Bounds on He₄⁶⁺ (centred triangle, R = 2 bohr) carried over from other molecules

Two electrons move in the continuum around fixed nuclei: He(2), He(3) and He(4) form an equilateral triangle, at a distance R from He(1) at its centre, where R = 2. In atomic units Ĥ = h₁ + h₂ + 1/r₁₂, with h = −∇²/2 − 2/r_He(1) − 2/r_He(2) − 2/r_He(3) − 2/r_He(4). Energies omit the nuclear repulsion, 3·4/2 + 3·4/3.464 ≈ 9.464. The point group is D3h, with He(1) at (0, 0, 0), He(2) at (2.00, 0, 0), He(3) at (−1.00, 1.73, 0) and He(4) at (−1.00, −1.73, 0). How well do certified results for other charges and sizes bound the energy E of its lowest singlet and triplet, with no new integral?

Bounds are rounded outwards (lower ones down, upper ones up), with L/κ and its weighted sum rounded down and the cost of missing charge up. Percentages come from the printed numbers.

Let another molecule have the certified lower bound L, and fit on some of these centres when enlarged κ times. Scaling gives κT − ΣZ/r + 1/r₁₂ ≥ L/κ with its charges Z, where T is the kinetic energy. Averaging over equivalent placings shares those charges out. From a library of solved molecules of comparable charge and size, a linear program picks some, with weights w that use no more repulsion than Ĥ has (Σw ≤ 1), and leave a share t = 1 − Σwκ ≥ 0 of T. If charges totalling z are missing once w is rounded down, they and tT are bounded like a hydrogenic atom, which costs z²/t for singlets and 5z²/(8t) for triplets. Then E is at least Σ wL/κ less that cost. Each row names a molecule, its charges and the centres that it is put on, and κ is the first two centres' distance here over that in the molecule (rounded up if irrational).

singlets of diatomics | L | κ | Z at He(1) | Z at He(2) | L/κ | w
Be₂⁶⁺ (4, 4) on He(1), He(2) | −18.805 | 2/2.5 = 0.8 | 4 | 4/3 | −23.507 | 0.024
Be₂⁶⁺ (4, 4) on He(2), He(3) | −18.805 | 3.464102/2.5 ≈ 1.38565 | 0 | 8/3 | −13.572 | 0.341
BLi⁶⁺ (5, 3) on He(2), He(1) | −24.434 | 2/2.5 = 0.8 | 3 | 5/3 | −30.543 | 0.633
weighted sum |  | 0.99810665 | 1.995 | 5989/3000 | −24.5260 | 0.998

With z = 0.005 + 3·11/3000 and t = 0.00189335, E ≥ −24.5260 − 0.1353 = −24.6613.

singlets of up to three centres | L | κ | Z at He(1) | Z at He(2) | L/κ | w
Li₂H⁵⁺ (3, 1, 3) on He(2), He(1), He(3) | −11.454 | 2/2 = 1 | 1 | 2 | −11.454 | 5/14
Be₂H⁷⁺ (4, 1, 4) on He(2), He(1), He(3) | −20.043 | 2/1.5 = 4/3 | 1 | 8/3 | −15.033 | 3/14
BLi⁶⁺ (5, 3) on He(2), He(1) | −24.434 | 2/2.5 = 0.8 | 3 | 5/3 | −30.543 | 5/14
B₂⁸⁺ (5, 5) on He(1), He(2) | −29.508 | 2/2 = 1 | 5 | 5/3 | −29.508 | 1/14
weighted sum |  | 1 | 2 | 2 | −20.3280 | 1

No charge is missing, so E ≥ −20.3280.

singlets of up to four centres | L | κ | Z at He(1) | Z at He(2) | L/κ | w
Li₃⁷⁺ (3, 3, 3) on He(2), He(1), He(3) | −16.065 | 2/1.5 = 4/3 | 3 | 2 | −12.049 | 1/24
Be₃¹⁰⁺ (4, 4, 4) on He(2), He(1), He(3) | −27.412 | 2/1.25 = 1.6 | 4 | 8/3 | −17.133 | 0.25
He₃H⁵⁺ (1, 2, 2, 2) on He(1), He(2), He(3), He(4) | −6.476 | 2/2.5 = 0.8 | 1 | 2 | −8.095 | 13/24
HeH₃³⁺ (2, 1, 1, 1) on He(1), He(2), He(3), He(4) | −4.910 | 2/3 = 2/3 | 2 | 1 | −7.365 | 1/6
weighted sum |  | 1 | 2 | 2 | −10.3976 | 1

No charge is missing, so E ≥ −10.3976. From above, the library's best singlet trial function for this shape, that of LiHe₂H⁶⁺ (3, 2, 2, 1) on He(1), He(2), He(3), He(4), with κ = 1.6, has T ≤ 7.251, 1/r₁₂ ≤ 1.527 and Σ1/r ≥ 5.259 at He(1), 1.715 at He(2)/He(3) and 1.523 at He(4), so E ≤ 7.251/1.6² + (1.527 − 2·5.259 − 4·1.715 − 2·1.523)/1.6 ≤ −8.978.

triplets of diatomics | L | κ | Z at He(1) | Z at He(2) | L/κ | w
Be₂⁶⁺ (4, 4) on He(1), He(2) | −18.805 | 2/2.5 = 0.8 | 4 | 4/3 | −23.507 | 0.024
Be₂⁶⁺ (4, 4) on He(2), He(3) | −18.805 | 3.464102/2.5 ≈ 1.38565 | 0 | 8/3 | −13.572 | 0.341
BLi⁶⁺ (5, 3) on He(2), He(1) | −19.815 | 2/2.5 = 0.8 | 3 | 5/3 | −24.769 | 0.633
weighted sum |  | 0.99810665 | 1.995 | 5989/3000 | −20.8710 | 0.998

With z = 0.005 + 3·11/3000 and t = 0.00189335, E ≥ −20.8710 − 0.0846 = −20.9556.

triplets of up to three centres | L | κ | Z at He(1) | Z at He(2) | L/κ | w
Li₂H⁵⁺ (3, 1, 3) on He(2), He(1), He(3) | −11.454 | 2/2 = 1 | 1 | 2 | −11.454 | 7/19
Be₂H⁷⁺ (4, 1, 4) on He(2), He(1), He(3) | −20.043 | 2/1.5 = 4/3 | 1 | 8/3 | −15.033 | 3/19
Be₃¹⁰⁺ (4, 4, 4) on He(2), He(1), He(3) | −26.903 | 2/1.25 = 1.6 | 4 | 8/3 | −16.815 | 1/19
BLi⁶⁺ (5, 3) on He(2), He(1) | −19.815 | 2/2.5 = 0.8 | 3 | 5/3 | −24.769 | 8/19
weighted sum |  | 1 | 2 | 2 | −17.9076 | 1

No charge is missing, so E ≥ −17.9076.

triplets of up to four centres | L | κ | Z at He(1) | Z at He(2) | L/κ | w
Be₃¹⁰⁺ (4, 4, 4) on He(2), He(1), He(3) | −26.903 | 2/1.25 = 1.6 | 4 | 8/3 | −16.815 | 0.267
He₃H⁵⁺ (1, 2, 2, 2) on He(1), He(2), He(3), He(4) | −6.463 | 2/2.5 = 0.8 | 1 | 2 | −8.079 | 0.535
HeH₃³⁺ (2, 1, 1, 1) on He(1), He(2), He(3), He(4) | −4.235 | 2/3 = 2/3 | 2 | 1 | −6.353 | 0.187
Li₃He⁹⁺ (2, 3, 3, 3) on He(1), He(2), He(3), He(4) | −20.431 | 2/1 = 2 | 2 | 3 | −10.216 | 0.008
weighted sum |  | 7469/7500 | 1.993 | 1.993 | −10.0817 | 0.997

With z = 0.007 + 3·0.007 and t = 31/7500, E ≥ −10.0817 − 0.1186 = −10.2003. From above, the library's best triplet trial function for this shape, that of Li₂H₂⁶⁺ (3, 3, 1, 1) on He(1), He(2), He(3), He(4), with κ = 1.6, has T ≤ 9.682, 1/r₁₂ ≤ 0.792 and Σ1/r ≥ 3.905 at He(1), 3.865 at He(2) and 1.278 at He(3)/He(4), so E ≤ 9.682/1.6² + (0.792 − 2·3.905 − 2·3.865 − 4·1.278)/1.6 ≤ −8.630.

Solving this system directly shows the losses. In brackets is each bound's distance from the direct upper bound, relative to the ionization energy (the ion's ground energy, from a separate trial function, less this level's upper bound: −5.041 + 9.139 = 4.098 for ¹A₁′, −5.041 + 8.757 = 3.716 for ³E′):

spin | direct enclosure | direct, without electron repulsion | carried lower bounds | carried upper bound
singlet | [−9.139423, −9.139173] | −10.086 (23%) | −24.6613 (379%), −20.3280 (273%), −10.3976 (31%) | −8.978 (3.9%)
triplet | [−8.757820, −8.757471] | −9.243 (13%) | −20.9556 (328%), −17.9076 (246%), −10.2003 (39%) | −8.630 (3.4%)